The transverse-field Ising model on an 11-site fragment of the kagome lattice, at Γ = 1.5

With Pauli matrices on 11 sites, H = C − Γ Σ Xᵢ and C = Σ J ZᵢZⱼ over 14 bonds:
J = 1 on 1–2, 1–3, 2–3, 3–5, 3–6, 4–5, 4–8, 5–6, 5–8, 6–7, 6–9, 7–9, 8–11, 10–11
Bound the lowest energy E₀.

Bounds are rounded outwards (lower ones down, upper ones up), and the values g(b) are rounded down before they are summed. Errors come from the printed bounds.

C is least, −6, in 162 configurations, such as {1,6,8,10} down, which frustrates 2–3, 3–5, 4–5, 7–9. So −6 − 11×1.5 = −22.5 ≤ E₀ ≤ −16.5, the energy with every X = 1. Give each site half of its bonds' energy, of size at most ½Σ|J|. Xᵢ anticommutes with that, so E₀ ≥ −√(1.5² + 0.5²) − 6×√(1.5² + 1²) − √(1.5² + 1.5²) − 3×√(1.5² + 2²) ≥ −22.020. That ignores frustration. Sharing out only 0.5C, and bounding the rest by C's minimum, E₀ ≥ −0.5×6 − √(1.5² + 0.25²) − 6×√(1.5² + 0.5²) − √(1.5² + 0.75²) − 3×√(1.5² + 1²) ≥ −21.093.

No off-diagonal element is positive, so E₀ ≥ min Hψ/ψ over configurations, for any ψ > 0 (Barta). Take ψ = r^(C/2) with r = 0.774. If flipping site i raises C by 2bᵢ, then Hψ/ψ = Σ g(bᵢ) with g(b) = −b/2 − 1.5×0.774ᵇ, which is at least −2.539 at b = 4, −2.196 at 3, −1.899 at 2, −1.661 at 1, −1.5 at 0, −1.438 at −1, −1.504 at −2, −1.735 at −3, −2.18 at −4. The worst configuration at each value of C:
C | configurations | down spins of the worst | Hψ/ψ
−6 | 162 | {1,6,8,10} | g(4) + g(3) + 2g(2) + g(1) + 6g(0) ≥ −19.194
−4 | 324 | {1,6,8} | g(4) + g(3) + g(2) + 7g(0) + g(−1) ≥ −18.572
−2 | 378 | {3,8,10} | g(4) + g(3) + g(2) + g(1) + 4g(0) + 3g(−2) ≥ −18.807
0 | 432 | {1,6,10} | g(4) + g(2) + g(1) + 5g(0) + 2g(−2) + g(−3) ≥ −18.342
2 | 324 | {1,8,10} | g(3) + 2g(2) + g(1) + 2g(0) + 4g(−2) + g(−4) ≥ −18.851
4 | 216 | {1,7,10} | 2g(2) + g(1) + 3g(0) + 3g(−2) + g(−3) + g(−4) ≥ −18.386
6 | 132 | {8,10} | g(3) + g(2) + g(1) + g(0) + 5g(−2) + 2g(−4) ≥ −19.136
8 | 48 | {1,10} | g(2) + g(1) + 2g(0) + 4g(−2) + g(−3) + 2g(−4) ≥ −18.671
10 | 26 | {1…10} | g(2) + g(1) + g(−1) + 5g(−2) + 3g(−4) ≥ −19.058
12 | 4 | {10} | g(1) + g(0) + 5g(−2) + g(−3) + 3g(−4) ≥ −18.956
14 | 2 | {} | g(−1) + 6g(−2) + g(−3) + 3g(−4) ≥ −18.737
So Barta's bound is E₀ ≥ −19.194.

The eigenvector certifies −18.30249 ≤ E₀ ≤ −18.30248. It has mean X ≈ 0.92, and weight ≈ 0.32 on the 162 minima of C. Optimized Barta and Rayleigh bounds, with sizes counted after symmetry, and errors from that upper end relative to the 1.80248 that it gains below −16.5:
  log ψ ∝ C (1 parameter): −19.184 (49%) and −18.276 (1.5%)
  a weight per bond (9 parameters): −18.849 (30%) and −18.283 (1.1%)
  + ZᵢZⱼ at distance 2 (16 parameters, 0.1 s): −18.445 (7.9%) and −18.3011 (0.077%)
  + all ZᵢZⱼ (25 parameters, 0.1 s): −18.409 (5.9%) and −18.30197 (0.028%)
  + any function of each bᵢ (30 parameters, 0.3 s): −18.334 (1.7%) and −18.30241 (<0.01%)
Minimizing ⟨H⟩ subject only to ⟨O†O⟩ ≥ 0 needs no enumeration. It gives −18.420 (6.5%; 82 moments) with O spanned by 1 and single Paulis, −18.420 (6.5%; 165 moments) with bond ZZ too and −18.30344 (0.053%; 864 moments, 0.6 s) with all bond strings.

The two simple lower bounds at other fields, each retuned, with wC shared out among the sites and the rest bounded by C's minimum:
Γ | w | anticommutation ≥ | r | Barta ≥ | E₀ ≤
0.25 | 0.1 | −8.53 | 0.5 | −7.80 | −7.38
1 | 0.35 | −16.07 | 0.711 | −14.34 | −13.41
3 | 1 | −36.19 | 0.8636 | −34.67 | −34.01
10 | 1 | −111.02 | 0.9529 | −110.59 | −110.33